A particle in a convex triangle

The vertices are A(0, 0), B(8, 1) and C(1, 3). Bound the lowest eigenvalue λ of the continuum −∇² with hard walls.

Bounds are rounded outwards (lower ones down, upper ones up), and mean energies are rounded up. Gaps come from the printed bounds.

Each side has a linear function d that vanishes on it, and a point's distance from it is d/|∇d|.

side | function | length | value at (2, 3/2) | length/distance
AB | d₁ = 8y − x | √65 | 10 | 13/2
BC | d₂ = 23 − 2x − 7y | √53 | 17/2 | 106/17
CA | d₃ = 3x − y | √10 | 9/2 | 20/9

The area is S = 11.5, the perimeter P = 18.505, and the last column adds up to Q = 14.9575. As d₁ + d₂ + d₃ = 23, the inradius is R ≤ 23/(√65 + √53 + √10) ≤ 1.243. With j = 2.4048255… the first zero of J₀, the classical inequalities for convex regions give:

name | inequality | bound
Hersch | λ ≥ (π/2R)² | 1.596
Makai | λ ≥ (πP/4S)² | 1.597
Faber–Krahn | λ ≥ πj²/S | 1.579
Pólya–Szegő | λ ≤ j²Q/2S | 3.761
Pólya | λ ≤ (πP/2S)² | 6.389

Next, |∇ψ|² = (1/13)(2∂xψ − 3∂yψ)² + (1/13)(3∂xψ + 2∂yψ)². The longest chords in these directions are (23/26)×(2, −3) (between C and (36/13, 9/26)) and (23/20)×(3, 2) (between A and (69/20, 23/10)). On a chord t×v, the squared derivative along v costs at least π²/t², so λ ≥ π²(52/529 + 400/6877) ≥ 1.544.

Barta's bound is the infimum of −∇²φ/φ for a positive φ. With φ = d₁ d₂^0.9 d₃^0.9 that ratio is

4.77/d₂² + 0.9/d₃² + 97.2/(d₁d₂) + 19.8/(d₁d₃) − 1.62/(d₂d₃).

Exact Bernstein coefficients on 17 triangles show it to be at least 1.62. At (1.8, 1.6), where d = (11, 8.2, 3.8), it is 1.633. This bound is at least as good as Makai's.

Crouzeix–Raviart elements prove λ₂ ≥ 4.37, so Temple's bound is mean − variance/(4.37 − mean). The trial states are d₁d₂d₃ times a polynomial. The mean energy and variance below belong to the polynomial that is best for Temple, and Rayleigh's upper bound has its own.

degree | terms | mean | variance | Temple | Rayleigh | gap/Rayleigh | time
0 | 1 | 3.388 | 9.94 | no bound | 3.388 | – | 5 ms
1 | 3 | 2.721 | 2.072 | 1.464 | 2.685 | 45% | 5 ms
2 | 6 | 2.7081 | 0.805 | 2.223 | 2.637 | 16% | 7 ms
4 | 15 | 2.5709 | 0.023 | 2.5581 | 2.5668 | 0.34% | 10 ms
6 | 28 | 2.56665 | 0.0023 | 2.56537 | 2.56567 | 0.012% | 20 ms
8 | 45 | 2.565672 | 9.7×10⁻⁵ | 2.565618 | 2.565653 | 0.0014% | 30 ms

Lehmann–Goerisch with 406 quintic finite-element functions gives 2.565652 ≤ λ ≤ 2.565653.